The order of the low levels of HeH₃³⁺ (regular tetrahedron, R = 1.5 bohr)

Two electrons move in the continuum around fixed nuclei: He, H(1), H(2) and H(3) form a regular tetrahedron of edge R, where R = 1.5. In atomic units Ĥ = h₁ + h₂ + 1/r₁₂, with h = −∇²/2 − 2/r_He − 1/r_H(1) − 1/r_H(2) − 1/r_H(3). Energies omit the nuclear repulsion, 3·1/1.5 + 3·2/1.5 = 6. The point group is C3v, with He at (0, 0, 0.73), H(1) at (0.87, 0, −0.49), H(2) at (−0.43, 0.75, −0.49) and H(3) at (−0.43, −0.75, −0.49). Levels are numbered 1¹A₁, 2¹A₁, … in each sector. How much of their order can be proved?

Bounds are rounded outwards (lower ones down, upper ones up). Gaps come from the printed numbers.

The states of h below −0.63 are counted by the eigenvalues above 1 of its Birman–Schwinger kernel. Expanding that in 2024 Sturmians, with a bound on the rest, shows that eigenvalue number 30 is at most 0.942, so there are only 29: 10×a₁ + 9×e + a₂. Gaussian orbitals |i⟩ approximate those, and 3×a₁ + 2×e more allow for correlation. Bounds on their residuals prove h ≥ Σ eᵢ|i⟩⟨i| − 0.63(1 − P), where P projects on all 36. These are the main ones used below, with their radius about the centre of charge, their mean inverse distance from each kind of centre (which shows where they sit) and their e:

orbital | √⟨r²⟩ | ⟨1/r_He⟩ | ⟨1/r_H(1)⟩ | e
1a₁ | 0.984 | 1.79 | 0.80 | −4.154
2a₁ | 1.31 | 1.10 | 0.89 | −2.852
1e | 1.52 | 0.70 | 0.83 | −2.375
3a₁ | 2.35 | 0.64 | 0.48 | −1.683
4a₁ | 2.3 | 0.56 | 0.54 | −1.425
2e | 2.2 | 0.58 | 0.54 | −1.409
3e | 2.5 | 0.47 | 0.49 | −1.301
5a₁ | 3.0 | 0.49 | 0.41 | −1.237

Without repulsion a configuration has its bare energy, the sum of its e. A state with an electron outside P is only known to lie above −4.154 − 0.63 = −4.784, a ceiling on every bound from these orbitals. Bazley's projection restores part of the repulsion: by Cauchy–Schwarz, 1/r₁₂ is at least the operator that is (Q r₁₂ Q)⁻¹ on a set Q of configurations and 0 elsewhere, so that replacement lowers every level. Here Q holds all 1296 products, and the true Ĥ in the same space gives upper bounds (35 s). Each gap is relative to the level's distance below the one-electron ion at −4.153.

level | leading configuration (uncertified) | its bare energy | lower | upper | gap
1¹A₁ | (1a₁)² 94% | −4.154 − 4.154 = −8.308 | −7.329 | −7.267 | 2.0%
1³A₁ | 1a₁ 2a₁ 99% | −4.154 − 2.852 = −7.006 | −6.391 | −6.377 | 0.63%
2¹A₁ | 1a₁ 2a₁ 91% | −4.154 − 2.852 = −7.006 | −6.106 | −6.032 | 3.9%
1³E | 1a₁ 1e 98% | −4.154 − 2.375 = −6.529 | −5.947 | −5.924 | 1.3%
1¹E | 1a₁ 1e 95% | −4.154 − 2.375 = −6.529 | −5.845 | −5.791 | 3.3%
2³A₁ | 1a₁ 3a₁ 96% | −4.154 − 1.683 = −5.837 | −5.369 | −5.356 | 1.1%
3¹A₁ | 1a₁ 3a₁ 89% | −4.154 − 1.683 = −5.837 | −5.314 | −5.283 | 2.7%
3³A₁ | 1a₁ 4a₁ 89% | −4.154 − 1.425 = −5.579 | −5.146 | −5.132 | 1.4%
4¹A₁ | 1a₁ 4a₁ 71% | −4.154 − 1.425 = −5.579 | −5.145 | −5.122 | 2.4%
2³E | 1a₁ 2e 93% | −4.154 − 1.409 = −5.563 | −5.092 | −5.072 | 2.2%
2¹E | 1a₁ 2e 86% | −4.154 − 1.409 = −5.563 | −5.084 | −5.061 | 2.5%
3³E | 1a₁ 3e 92% | −4.154 − 1.301 = −5.455 | −5.036 | −5.021 | 1.7%
3¹E | 1a₁ 3e 90% | −4.154 − 1.301 = −5.455 | −5.031 | −5.014 | 2.0%
5¹A₁ | 1a₁ 5a₁ 73% | −4.154 − 1.237 = −5.391 | −5.005 | −4.975 | 3.6%
4³A₁ | 1a₁ 5a₁ 89% | −4.154 − 1.237 = −5.391 | −5.004 | −4.991 | 1.6%

The same calculation puts every other level at −4.962 or above, so exactly 5·1 + 3·2 + 4·3 + 3·6 = 41 states lie lower, counting each level's spin and spatial degeneracy. The proved order is 1¹A₁ < 1³A₁ < 2¹A₁ < 1³E < 1¹E < 2³A₁ < 3¹A₁ < {3³A₁, 4¹A₁} < {2³E, 2¹E} < {3³E, 3¹E} < {5¹A₁, 4³A₁}, with overlapping enclosures in braces.

Separate Temple–Lehmann bounds with correlated Gaussians narrow 1¹A₁ to [−7.2746516, −7.2745893], 1³A₁ to [−6.3789150, −6.3788239] and 1³E to [−5.927572, −5.927189].

Where one configuration makes up at least half of both a triplet and a singlet of the same symmetry, the best of these enclosures test Hund's rule. The means are those of the pure configuration in each spin:

configuration | levels | ⟨r₁₂⟩ | ⟨1/r₁₂⟩ | singlet − triplet | lower level
1a₁ 2a₁ | 1³A₁, 2¹A₁ | 1.76, 1.34 | 0.646, 1.04 | [0.2728239, 0.3469150] | triplet
1a₁ 1e | 1³E, 1¹E | 1.84, 1.58 | 0.625, 0.805 | [0.082189, 0.136572] | triplet
1a₁ 3a₁ | 2³A₁, 3¹A₁ | 2.30, 2.23 | 0.508, 0.622 | [0.042, 0.086] | triplet
1a₁ 4a₁ | 3³A₁, 4¹A₁ | 2.49, 2.46 | 0.484, 0.548 | [−0.013, 0.024] | undecided
1a₁ 2e | 2³E, 2¹E | 2.24, 2.21 | 0.526, 0.576 | [−0.012, 0.031] | undecided
1a₁ 3e | 3³E, 3¹E | 2.51, 2.50 | 0.464, 0.485 | [−0.010, 0.022] | undecided
1a₁ 5a₁ | 4³A₁, 5¹A₁ | 2.87, 2.86 | 0.417, 0.457 | [−0.014, 0.029] | undecided